Lehmann's bounds on four ³B₂ levels of Li₂He⁶⁺ (isosceles triangle with apex angle 120°, R = 0.6 bohr)

Two electrons move in the continuum around fixed nuclei: Li(1) and Li(2) are each a distance R from He, at an angle of 120°, where R = 0.6. In atomic units Ĥ = h₁ + h₂ + 1/r₁₂, with h = −∇²/2 − 3/r_Li(1) − 2/r_He − 3/r_Li(2). Energies omit the nuclear repulsion, 2·6/0.6 + 9/1.039 ≈ 28.66. The point group is C2v, with Li(1) at (0, 0.52, −0.07), He at (0, 0, 0.23) and Li(2) at (0, −0.52, −0.07). In the sector ³B₂ (transforming like y), the levels are E₀ ≤ E₁ ≤ …, with each multiplet counted once. Enclose the lowest few together.

Energy bounds are rounded outwards (lower ones and ρ down, upper ones up), and certified gaps are rounded up. Heights above E₀ and their percentages come from the printed bounds.

The states of h below −1.64 are counted by the eigenvalues above 1 of its Birman–Schwinger kernel. Expanding that in 1950 Sturmians, with a bound on the rest, shows that eigenvalue number 30 is at most 0.965, so there are only 29: 12×a₁ + 7×b₂ + 7×b₁ + 3×a₂. Gaussian orbitals |i⟩ approximate those, and 5×a₁ + 3×b₂ + a₂ + 2×b₁ more allow for correlation. Bounds on their residuals prove h ≥ Σ eᵢ|i⟩⟨i| − 1.64(1 − P), where P projects on all 40. These are the main ones used below, with their radius about the centre of charge, their mean inverse distance from each kind of centre (which shows where they sit) and their e:

orbital | √⟨r²⟩ | ⟨1/r_Li(1)⟩ | ⟨1/r_He⟩ | e
1a₁ | 0.557 | 2.04 | 2.44 | −12.208
1b₂ | 0.721 | 2.28 | 1.55 | −9.298
2a₁ | 0.873 | 1.33 | 1.81 | −6.317
2b₂ | 1.5 | 0.91 | 0.88 | −3.709
3b₂ | 1.6 | 0.86 | 0.77 | −3.592
4b₂ | 2.2 | 0.56 | 0.54 | −2.097
5b₂ | 2.8 | 0.50 | 0.49 | −2.041
6b₂ | 2.5 | 0.49 | 0.49 | −1.993

Without repulsion a configuration has its bare energy, the sum of its e. A state with an electron outside P is only known to lie above −12.208 − 1.64 = −13.848, a ceiling on every bound from these orbitals. Bazley's projection restores part of the repulsion: by Cauchy–Schwarz, 1/r₁₂ is at least the operator that is (Q r₁₂ Q)⁻¹ on a set Q of configurations and 0 elsewhere, so that replacement lowers every level.

Alone in Q, a configuration is lifted by 1/⟨r₁₂⟩, which is less than its true ⟨1/r₁₂⟩, while the others stay at their bare energies. The lowest few are:

sector | configuration | bare | ⟨r₁₂⟩ | bare + 1/⟨r₁₂⟩ | ⟨1/r₁₂⟩
³B₂ | 1a₁ 1b₂ | −12.208 − 9.298 = −21.506 | 1.020 | −20.53 | 1.11
³B₂ | 1a₁ 2b₂ | −12.208 − 3.709 = −15.917 | 1.462 | −15.23 | 0.816
³B₂ | 1a₁ 3b₂ | −12.208 − 3.592 = −15.800 | 1.613 | −15.18 | 0.743
³B₂ | 1b₂ 2a₁ | −9.298 − 6.317 = −15.615 | 1.090 | −14.70 | 1.08
³B₂ | 1a₁ 4b₂ | −12.208 − 2.097 = −14.305 | 2.173 | −13.84 | 0.540
³B₂ | 1a₁ 5b₂ | −12.208 − 2.041 = −14.249 | 2.681 | −13.88 | 0.471
³B₂ | 1a₁ 6b₂ | −12.208 − 1.993 = −14.201 | 2.384 | −13.78 | 0.487

That projection supplies a ρ ≤ Eₙ. Take the lowest n Ritz functions ψ of K correlated Gaussians, with upper bounds λ and residuals r = (Ĥ − λ)ψ. If their matrix of (Ĥ − x)(Ĥ − ρ) has k negative eigenvalues, then at least k levels lie between x and ρ, so Eₙ₋ₖ > x. That is Lehmann's bound. Even with half its kinetic energy, h is certified to stay above −16.6. So with T the electrons' kinetic energy and any s > 0, Ĥ + c ≥ (T + s)/2 for c = 33.2 + s/2. Dividing the product by Ĥ + c gives a weighted bound, in which (ρ + c)μ takes the place of ‖r‖² when x is near λ, for a certified μ ≥ 2⟨r|(T + s)⁻¹|r⟩. For comparison, "one by one" estimates the gap from applying that to single functions from the top down, each taking as its ρ the better of the result for the level above and Bazley's bound on it.

³B₂ has 17·10 (a₁⊗b₂) + 9·4 (b₁⊗a₂) = 206 configurations. With Q made from the lowest orbitals:

orbitals | size of Q | E₀ ≥ | E₁ ≥ | E₂ ≥ | E₃ ≥ | E₄ ≥
2 | 1 | −20.526 | −15.917 | −15.800 | −15.615 | −14.305
3 | 2 | −20.520 | −15.917 | −15.800 | −14.691 | −14.305
6 | 4 | −20.487 | −15.917 | −15.800 | −14.690 | −14.305
9 | 13 | −20.476 | −15.252 | −15.137 | −14.660 | −14.305
13 | 21 | −20.475 | −15.251 | −15.133 | −14.645 | −14.305
29 | 105 | −20.466 | −15.229 | −15.107 | −14.633 | −13.863
34 | 144 | −20.447 | −15.217 | −15.086 | −14.614 | −13.853
40 | 206 | −20.425 | −15.193 | −15.071 | −14.576 | ceiling

Take n = 4, ρ = −13.848, s = 10 and c = 38.2. In brackets is each Ritz value's gap to its weighted lower bound, with both rounded outwards:

K | λ₀ | λ₁ | λ₂ | λ₃ | seconds
8 | −20.073 (16.275) | −14.473 (14.854) | −14.391 (13.853) | −13.918 (8.113) | 0.7
16 | −20.282 (7.755) | −14.924 (6.088) | −14.881 (5.762) | −14.225 (5.606) | 1.4
32 | −20.351 (0.271) | −15.107 (2.782) | −14.991 (1.862) | −14.482 (2.128) | 3.3
64 | −20.381 (0.039) | −15.159 (0.433) | −15.032 (0.430) | −14.529 (0.719) | 8.2
128 | −20.3847 (0.0091) | −15.167 (0.067) | −15.042 (0.075) | −14.538 (0.129) | 25
256 | −20.38562 (0.00099) | −15.1691 (0.0096) | −15.043 (0.014) | −14.540 (0.020) | 90

At K = 256, the certified gaps compare with the estimates from the matrix's diagonal alone:

level | ‖r‖²/(ρ − λ) | unweighted gap | μ(ρ + c)/(ρ − λ) | weighted gap | one by one
E₀ | 2.59/6.53762 ≈ 0.40 | 0.41 | 0.000264·24.352/6.53762 ≈ 0.00098 | 0.00099 | 0.0012
E₁ | 2.28/1.3211 ≈ 1.7 | 4.0 | 0.000514·24.352/1.3211 ≈ 0.0095 | 0.0096 | 0.12
E₂ | 2.18/1.195 ≈ 1.8 | 1.9 | 0.000650·24.352/1.195 ≈ 0.013 | 0.014 | 0.032
E₃ | 3.17/0.692 ≈ 4.6 | 2.4 | 0.000558·24.352/0.692 ≈ 0.020 | 0.020 | 0.020

level | leading configurations (uncertified) | best enclosure | height above E₀
E₀ | 1a₁ 1b₂ over 99% | [−20.38661, −20.38562] | —
E₁ | 1a₁ 2b₂ 68%, 1a₁ 3b₂ 30% | [−15.1787, −15.1691] | [5.20692, 5.21751] (±0.10%)
E₂ | 1a₁ 3b₂ 67%, 1a₁ 2b₂ 29% | [−15.057, −15.043] | [5.32862, 5.34361] (±0.14%)
E₃ | 1b₂ 2a₁ 97% | [−14.560, −14.540] | [5.82562, 5.84661] (±0.18%)